4-state Potts model on the sodalite net, with J₁, J₂, J₃ and J₄

The infinite sodalite net has sites (2,1,0), (1,2,0), (2,0,1), (0,2,1), (1,0,2), (0,1,2), repeated with periods (2,2,2), (2,−2,2) and (−2,2,2), with metric R² = x² + y² + z². Each site has one of 4 colours s, and H = Σ J δ(sᵢ, sⱼ), counting each pair once, with couplings labelled by symmetry class.

class | R² | example | pairs per site
1 | 2 | (2,1,0) to (1,2,0) | 2
2 | 4 | (2,−1,0) to (2,1,0) | 1
3 | 6 | (1,2,0) to (2,0,1) | 4
4 | 8 | (2,1,0) to (0,1,2) | 2

Bound the ground-state energy per site, E₀, for (J₁, J₂, J₃, J₄) = (5, 3, 2, 1), (4, 1, 2, 1), (4, 1, 1, 2) and (3, −1, 2, 1).

With spatial averages P = ⟨δ(sᵢ, sⱼ)⟩, the energy per site is E = 2J₁P₁ + J₂P₂ + 4J₃P₃ + 2J₄P₄. An inequality that holds in every state of a small cluster can be averaged over all the cluster's symmetry images. That makes it a linear constraint on these moments in any configuration, periodic or not. Below, a, b, c, … are the values on a cluster's sites, in order, and brackets give the classes of their pairs. Each step adds a constraint that the last optimum violates, and minimizes E again. The steps were picked from a wider search, with the final certificate known.

For (5, 3, 2, 1), E = 10P₁ + 3P₂ + 8P₃ + 2P₄. Term by term, E ≥ 0 at the moments (P₁, P₂, P₃, P₄) = (0, 0, 0, 0).
On the 5-site cluster a (2,0,−1), b (2,1,0), c (1,2,0), d (3,2,0), e (2,0,1) [ab, bc, bd, be in class 1; ae, cd in 2; ac, ad, ce, de in 3], unit weights give ⟨Σ N²⟩ = 5 + 8P₁ + 4P₂ + 8P₃ ≥ 4+1+1+1, or L₁ = −1 + 4P₁ + 2P₂ + 4P₃ ≥ 0. Here N is the total weight of the sites of one colour, and 4 integers with a given sum have the least Σ N² when as equal as possible. It was −1 at the last optimum; now linear programming gives E ≥ 3/2 at (0, 1/2, 0, 0).
On the 5-site cluster a (2,1,0), b (1,2,0), c (2,0,1), d (0,2,1), e (1,0,2) [ab, ac, bd, ce in 1; ad, ae, bc, de in 3; be, cd in 4], unit weights give ⟨Σ N²⟩ = 5 + 8P₁ + 8P₃ + 4P₄ ≥ 4+1+1+1, or L₂ = −1 + 4P₁ + 4P₃ + 2P₄ ≥ 0. It was −1; now E ≥ 2 at (0, 0, 1/4, 0).
On the regular hexagon a (2,1,0), b (1,2,0), c (2,0,1), d (0,2,1), e (1,0,2), f (0,1,2) [ab, ac, bd, ce, df, ef in 1; ad, ae, bc, bf, cf, de in 3; af, be, cd in 4], unit weights give ⟨Σ N²⟩ = 6 + 12P₁ + 12P₃ + 6P₄ ≥ 4+4+1+1, or L₃ = −2 + 6P₁ + 6P₃ + 3P₄ ≥ 0. It was −1/2; now E ≥ 7/3 at (0, 0, 1/4, 1/6).
The certificate is E − 7/3 = L₁ + (2/3)L₃ + 2P₁ + P₂, in which no term is negative. From above, a search of periodic cells suggests colour 1 at (0,2,−1), (1,−2,0), (2,1,0), (−2,0,1), (3,0,2), (0,1,2); colour 2 at (2,0,−1), (−1,2,0), (2,3,0), (0,−2,1), (1,0,2), (0,3,2); colour 3 at (1,0,−2), (−2,1,0), (3,2,0), (2,0,1), (0,2,1), (0,−1,2); otherwise colour 4, with periods (4,4,0), (4,0,4), (0,4,4) (24-site cell). Per cell 0 of 48, 0 of 24, 24 of 96 and 8 of 48 pairs are alike, which matches the optimum, so E₀ = 7/3.
Relative to the ordering energy (a uniformly random configuration’s energy minus this one’s), 23/4 − 7/3 = 41/12, the gap went 68%, 24%, 9.8%, 0, and dropping one constraint reopens it to 29% (L₁) or 9.8% (L₃). For general couplings the multipliers are J₃ − J₄ on L₁, 2J₄/3 on L₃, 2J₁ − 4J₃ on P₁ and J₂ − 2J₃ + 2J₄ on P₂. Varying J₂ alone, the proof holds for J₂ ≥ 2.

For (4, 1, 2, 1), E = 8P₁ + P₂ + 8P₃ + 2P₄. With L₁ to L₃, E ≥ 11/6 at (0, 1/2, 0, 2/3).
On a (2,0,−1), b (2,−1,0), c (2,1,0), d (1,2,0), e (3,2,0), f (2,0,1), g (1,0,2), k (3,0,2), with [ab] for δ(a, b), add these lines, whose means follow the arrows:
  3[cf] + 2([ab] + [ac] + [bf] + [cd] + [ce] + [fg] + [fk]) → 17P₁
  2([af] + [bc]) + [de] + [gk] → 6P₂
  2([ad] + [ae] + [bg] + [bk]) + [cg] + [ck] + [df] + [ef] → 12P₃
  −([dg] + [ek]) → −2P₄
Over 4⁸ states the least sum is 2, so L₄ = −2 + 17P₁ + 6P₂ + 12P₃ − 2P₄ ≥ 0. It was −1/3; now E ≥ 17/9 at (0, 5/9, 0, 2/3).
The certificate is E − 17/9 = (7/9)L₃ + (1/6)L₄ + (1/2)P₁ + (4/3)P₃. Take colour 1 at (1,0,2); colour 2 at (1,2,0); colour 3 at (2,0,1), (0,2,1); otherwise colour 4, with periods (2,2,2), (2,−2,2), (−2,2,2) (6-site cell). Per cell 0 of 12, 4 of 6, 0 of 24 and 8 of 12 pairs are alike, and the moments are (0, 2/3, 0, 2/3), so 17/9 ≤ E₀ ≤ 2. The gap, (1/6)·(2/3) = 1/9, comes from L₄ = 2/3. The search did not close it.
Relative to the ordering energy, 19/4 − 2 = 11/4, the gap went 6.1%, 4.0%, and dropping one constraint widens it to 18% (L₃) or 6.1% (L₄).

For (4, 1, 1, 2), E = 8P₁ + P₂ + 4P₃ + 4P₄. With L₁ to L₄, E ≥ 4/3 at (0, 0, 1/3, 0).
The certificate is E − 4/3 = (2/3)L₃ + 4P₁ + P₂ + 2P₄. Take colour 1 at (2,0,−1), (1,2,0), (0,3,2); colour 2 at (3,2,0), (2,0,1), (0,1,2); colour 3 at (2,3,0), (1,0,2), (0,2,3); otherwise colour 4, with periods (2,2,2), (2,−2,2), (4,0,−4) (12-site cell). Per cell 0 of 24, 0 of 12, 16 of 48 and 0 of 24 pairs are alike, which matches the optimum, so E₀ = 4/3.
Relative to the ordering energy, 17/4 − 4/3 = 35/12, dropping one constraint reopens the gap to 11% (L₃). The simpler choice of colour 1 at (1,0,2); colour 2 at (1,2,0); colour 3 at (2,0,1), (0,2,1); otherwise colour 4, with periods (2,2,2), (2,−2,2), (−2,2,2) (6-site cell) has moments (0, 2/3, 0, 2/3), so the certificate's nonzero terms are P₂ = 2/3 and P₄ = 2/3, and it lies 2/3 + 2·(2/3) = 2 above the lower bound.

For (3, −1, 2, 1), E = 6P₁ − P₂ + 8P₃ + 2P₄. With L₁ to L₄, E ≥ 1/3 at (0, 1, 0, 2/3).
The certificate is E − 1/3 = (2/3)L₃ + 2P₁ + (1 − P₂) + 4P₃. Take colour 1 at (0,1,2), (0,3,2); colour 2 at (2,1,0), (2,3,0); colour 3 at (1,2,0), (3,2,0), (1,0,2), (3,0,2); otherwise colour 4, with periods (4,0,0), (0,4,0), (0,0,4) (12-site cell). Per cell 0 of 24, 12 of 12, 0 of 48 and 16 of 24 pairs are alike, which matches the optimum, so E₀ = 1/3.
Relative to the ordering energy, 15/4 − 1/3 = 41/12, dropping one constraint reopens the gap to 9.8% (L₃). As P₄ = 2/3 + (1/3)L₃ − 2P₁ − 2P₃, any configuration within ε of E₀ has 2/3 − ε ≤ P₄ ≤ 2/3 + (1/2)ε.

The searches whose results were kept took 0.3 s.